Delsarte–Yudin bounds for 74 particles on the sphere S³ with the double-Gaussian potential exp(−2.5r²) − 0.25 exp(−0.625r²)

N = 74 classical particles lie on the unit sphere in ℝ⁴, and r is the chord between two. The energy E sums exp(−2.5r²) − 0.25 exp(−0.625r²) over all 2701 pairs, and E₀ is its minimum. Particles may coincide.

Bounds are rounded outwards (lower ones down, upper ones up). Gaps and the slack on the trial come from the printed bounds.

Write exp(−2.5r²) − 0.25 exp(−0.625r²) as f(t), with t = x·y = 1 − r²/2. The zonal polynomials of S³ are P₁ = t, P₂ = (4t² − 1)/3, P₃ = 2t³ − t, P₄ = (16t⁴ − 12t² + 1)/5, P₅ = (16t⁵ − 16t³ + 3t)/3, … By the addition theorem, each structure factor S_k = 1 + (1/37) Σ_pairs P_k(t) is a sum of squares. For h = Σ c_k P_k,
E = 2738 c₀ − 37 h(1) + Σ_pairs (f − h) + 37 Σ_(k≥1) c_k S_k,
so E₀ ≥ 2738 c₀ − 37 h(1) if h ≤ f and c₁, c₂, … ≥ 0. Numerically f = −0.0210 + 0.0869 P₁ + 0.204 P₂ + 0.208 P₃ + 0.143 P₄ + 0.0765 P₅ + 0.0338 P₆ + 0.0128 P₇ + 0.00422 P₈ + … No coefficient with 1 ≤ k ≤ 20 is below −10⁻⁵.

Linear programs find h, and interval arithmetic proves h ≤ f. The dual optimum (uncertified) gives a particle w partners at each contact point t, and its first negative S_k shows the least degree worth trying next.
degree | t (w) with w ≥ 0.01 | f(t) | lower bound | next S_k ≤ −0.002 (k ≤ 20) | seconds
1 | 0.261 (73) | −0.074 | −201 | S₂ = −17 | 0.03
2 | −1 (10.8), 0.328 (62.2) | −0.02, −0.073 | −176.7 | S₃ = −26 | 0.02
3 | −0.511 (35.9), 0.468 (37.1) | −0.037, −0.059 | −130.1 | S₄ = −13 | 0.07
4 | −1 (5.1), −0.294 (40), 0.567 (27.9) | −0.02, −0.048, −0.031 | −106.9 | S₅ = −13 | 0.08
5 | −0.718 (17.6), −0.036 (35.7), 0.653 (19.7) | −0.029, −0.063, 0.014 | −91.35 | S₆ = −7.8 | 0.07
7 | −0.823 (9.2), −0.357 (24.6), 0.227 (26.3), 0.725 (12.9) | −0.025, −0.045, −0.074, 0.076 | −85.346 | S₈ = −3.6 | 0.06
9 | −0.932 (2.7), −0.667 (13), −0.221 (23.1), 0.293 (22.6), 0.737 (11.7) | −0.022, −0.031, −0.052, −0.074, 0.089 | −85.0761 | S₁₂ = −4.3 | 0.06
12 | −1 (0.88), −0.776 (8.3), −0.53 (9.2), −0.193 (20.9), 0.297 (22.2), 0.738 (11.6) | −0.02, −0.027, −0.036, −0.054, −0.074, 0.09 | −85.0738 | S₁₃ = −3.6 | 0.07
20 | −0.998 (1), …, −0.194 (12.1), 0.167 (10.2), 0.344 (14.6), 0.739 (11.4) | −0.021, …, −0.054, −0.073, −0.072, 0.091 | −85.0686 | – | 0.1

The best of 286 descents has, numerically, 39 kinds of site, with t from −0.997 to 0.809. Its S_k start 4×10⁻⁷, 7.6×10⁻⁶, 1.5×10⁻⁵, 9.8×10⁻⁵, 0.00024, 0.0036, 0.0088, 0.10. Its verified energy gives −85.0686 ≤ E₀ ≤ −84.9972. Random positions average −56.63, so the correlation energy (the amount that the upper bound saves) is 28.37. Relative to the correlation energy, the gap is 409% at degree 1, 323% at 2, 159% at 3, 77% at 4, 22% at 5, 1.2% at 7, 0.28% at 9, 0.27% at 12 and 0.25% at 20.

A short certificate is exactly
h = −0.021101 + 0.08649 P₁ + 0.20348 P₂ + 0.20638 P₃ + 0.14135 P₄ + 0.07471 P₅ + 0.03205 P₆ + 0.01122 P₇ + 0.00302 P₈ + 0.00049 P₉,
with h ≤ f proved on 17 subintervals. It has h(1) = 0.738089 against f(1) = 0.75, so E₀ ≥ −85.0839. Its slack on the trial is 0.0867. From unrounded values, the S_k supply 63.0% of that, including S₆ (4.9%), S₇ (4.2%), S₈ (13.4%) and S₉ (38.9%). The table shares out the rest, assigning the trial's pairs to the nearest local minimum of f − h.
t | P₁, P₂, P₃, P₄, P₅, P₆, P₇, P₈, P₉ | f | h | pairs | share of slack
−0.939 | −0.939, 0.842, −0.717, 0.572, −0.417, 0.262, −0.119, −0.006, 0.105 | −0.022086 | −0.022090 | 119 | 1.0%
−0.685 | −0.685, 0.292, 0.042, −0.222, 0.225, −0.106, −0.042, 0.133, −0.131 | −0.030204 | −0.030211 | 435 | 4.2%
−0.207 | −0.207, −0.276, 0.189, 0.103, −0.162, −0.016, 0.127, −0.034, −0.089 | −0.052903 | −0.052904 | 860 | 5.3%
0.296 | 0.296, −0.217, −0.244, 0.014, 0.17, 0.076, −0.088, −0.105, 0.014 | −0.074096 | −0.074099 | 846 | 10.5%
0.737 | 0.737, 0.391, 0.064, −0.16, −0.238, −0.187, −0.063, 0.063, 0.134 | 0.088519 | 0.088516 | 441 | 16.0%

The same h gives E₀ ≥ −0.0105505N² − 0.3690445N for every N.
N | lower | upper
72 | −81.2650 | −81.1682
73 | −83.1639 | −83.0724
74 | −85.0839 | −84.9972
75 | −87.0249 | −86.9438
76 | −88.9871 | −88.9130